Moment hierarchy for the spin-1/2 XXZ model on a partly bond-decorated prismatic pentagonal lattice, J = (1, 0.5, 0.3, −0.3), Δ = 3

Spins 1/2 with Pauli matrices X, Y, Z sit on the infinite prismatic pentagonal lattice with an extra site on each bond of one kind. Its 2D cell has five sites (A, B1, B2, C1, C2), and B2(−1,0) is B2 shifted by (−1,0) cells. Each cell's seven bonds form four symmetry classes:
class 1, J₁ = 1: B1–B2, B1–B2(−1,0) (original bonds, making chains)
class 2, J₂ = 0.5: B1–C2(0,−1), B2–C1 (making dimers)
class 3, J₃ = 0.3: A–C1, A–C2 (making three-site paths)
class 4, J₄ = −0.3: A–A(1,0) (original bonds, making chains)
H = Σ J (XᵢXⱼ + YᵢYⱼ + Δ ZᵢZⱼ) counts each bond once, with Δ = 3. Bound the ground-state energy per site, e.

Bounds and proved ranges are rounded outwards (lower ends down, upper ends up). Gaps and percentages come from the printed numbers.

Let t₁, t₂, t₃, t₄ be the means of ⟨XX + YY⟩ over each class and z₁, z₂, z₃, z₄ those of ⟨ZZ⟩ over each class. Then e = 0.4 t₁ + 0.2 t₂ + 0.12 t₃ − 0.06 t₄ + 1.2 z₁ + 0.6 z₂ + 0.36 z₃ − 0.18 z₄. Averaged over spin rotations about z, a bond has ⟨XX⟩ = ⟨YY⟩ = t/2. One bond splits into blocks with ZZ = −1 and 1, with levels −5, −1, 3 in class 1; −2.5, −0.5, 1.5 in class 2; −1.5, −0.3, 0.9 in class 3; 0.3, 1.5, −0.9 in class 4. Term by term, e ≥ −(2/5) × 5 − (2/5) × 2.5 − (2/5) × 1.5 − (1/5) × 0.9 = −3.7800.

Any state bounds e from above. These repeat a unit along the given cell vectors, perhaps with commuting or disjoint gates on top, so that interval arithmetic can evaluate them on the infinite lattice.
optimized unit | repeated by | e ≤
ten unentangled spins | (1,0) (1,−2) | −2.34 + 10⁻⁶
ten spins with 14 commuting gates exp(−iθSᶻSᶻ), one a bond, in local axes | (1,0) (1,−2) | −2.4688
two 10-site clusters | (2,0) (0,2) | −2.4423
two 10-site clusters joined by four 4-site gates | (2,0) (0,2) | −2.4722

The matrix ⟨P†Q⟩ over any list of operators is positive semidefinite in every state. A ground state averaged over symmetries keeps its energy, so entries can be equated under translations and 4 point operations, and many vanish or coincide by spin symmetries and time reversal. Optimizing over the remaining entries, or moments, is a semidefinite program, whose dual certificate is verified in interval arithmetic. Lists are centred on A, B1 and C1, with 1 included, and reach is the sum of an operator's sites' distances from the centre, in bonds. For example, with A, C1, A(1,0), C2 as sites 0 to 3, the matrix's real part includes
P \ Q | X₀ | X₁ | X₂ | iZ₀Y₂ | iZ₀Y₃
X₀ | 1 | (1/2)t₃ | (1/2)t₄ | (1/2)t₄ | (1/2)t₃
X₁ | (1/2)t₃ | 1 | ⟨X₁X₂⟩ | 0 | 0
X₂ | (1/2)t₄ | ⟨X₁X₂⟩ | 1 | −z₄ | 0
iZ₀Y₂ | (1/2)t₄ | 0 | −z₄ | 1 | ⟨X₁X₂⟩
iZ₀Y₃ | (1/2)t₃ | 0 | 0 | ⟨X₁X₂⟩ | 1

rung | operators added (how many at each centre) | moments | e ≥ | relative gap to −2.4722 | seconds
1 | X, Y, Z to reach 1 (15+12+9); H's own bond strings to reach 1 (12+9+6) | 20 | −2.5706 | 4.0% | <0.1
2 | X, Y, Z to reach 3 (81+54+57); H's own bond strings to reach 3 (36+24+21) | 255 | −2.5706 | 4.0% | 0.1
3 | other Pauli strings on bonds to reach 3 (72+48+42) | 400 | −2.4994 | 1.1% | 0.2
4 | products of spins two steps apart to reach 2 (126+72+54) | 919 | −2.4887 | 0.67% | 0.7
5 | three-spin products to reach 2 (162+81+27) | 1089 | −2.4833 | 0.45% | 1
6 | H's own bond strings to reach 7 (144+99+102); other Pauli strings on bonds to reach 8 (312+210+222); three-spin products to reach 3 (378+216+162) | 4440 | −2.4746 | 0.097% | 27
Three-spin products live on connected triples.

Starting from rung 5's −2.4833, each group of operators is either dropped or extended by one shell, and the extensions' gains were used to choose rung 6:
operators | e ≥ if dropped | next reach (how many) | moments | e ≥ if extended
X, Y, Z | −2.4896 | 4 (135+93+99) | 1792 | −2.4827
H's own bond strings | −2.4837 | 5 (78+51+54) | 1624 | −2.4802
other Pauli strings on bonds | −2.4899 | 5 (156+102+108) | 1720 | −2.4787
products of spins two steps apart | −2.4859 | 4 (306+171+189) | 3019 | −2.4812
three-spin products | −2.4887 | 3 (378+216+162) | 1463 | −2.4782
Dropping other Pauli strings on bonds costs most, 0.0066 or 59% of that rung's gap. Of the extensions that were run, that of three-spin products gains most, 0.0051 or 46% of that rung's gap.

Rung 6 raises the −3.7800 found by hand to −2.4746, with a separate certificate that isn't printed. So −2.4746 ≤ e ≤ −2.4722, which is 0.1322 to 0.1346 below the unentangled state's −2.34. Quantum Monte Carlo on 900 sites at temperature 1/10 gives an uncertified −2.4729 ± 0.0006. Minimizing and maximizing a mean under rung 5 and e ≤ −2.4722 bounds it too.
symmetry-averaged mean | rung 6, uncertified | best trial state | proved range
t₁ | −0.430 | −0.421 | −0.592 to −0.299
t₂ | −0.294 | −0.282 | −0.514 to −0.144
t₃ | −0.310 | −0.286 | not run
t₄ | 0.008 | 0.002 | not run
z₁ | −0.933 | −0.935 | not run
z₂ | −0.940 | −0.943 | not run
z₃ | −0.976 | −0.979 | not run
z₄ | 0.952 | 0.959 | 0.825 to 0.991
XX on A–B2 (2 steps) | 0.012 | not run | −0.012 to 0.048
XX on A–C1(1,0) (2 steps) | −0.013 | not run | −0.098 to 0.074
XX on A–B1 (3 steps) | −0.007 | not run | −0.079 to 0.063
XX on A–B2(1,0) (3 steps) | 0.003 | not run | not run
XX on A–C1(0,1) (4 steps) | 0.003 | not run | not run

At other values of Δ, rung 5 and a state with commuting gates, its repeating unit and angles chosen afresh for each row, give these bounds, beside some of the rung's uncertified means:
Δ | e ≥ | e ≤ | relative gap | z₁ | z₂ | z₃ | z₄ | XX on A–B2
0 | −0.9243 | −0.8763 | 5.5% | −0.31 | −0.26 | −0.29 | −0.17 | 0.42
1 | −1.2055 | −1.0837 | 11% | −0.54 | −0.49 | −0.61 | 0.23 | 0.24
2 | −1.7766 | −1.7438 | 1.9% | −0.85 | −0.85 | −0.92 | 0.83 | 0.05
4 | −3.2266 | −3.2185 | 0.25% | −0.96 | −0.96 | −0.98 | 0.97 | 0.01
5 | −3.9847 | −3.9796 | 0.13% | −0.97 | −0.98 | −0.99 | 0.98 | 0.005
7 | −5.5199 | −5.5173 | 0.047% | −0.99 | −0.99 | −1.00 | 0.99 | 0.002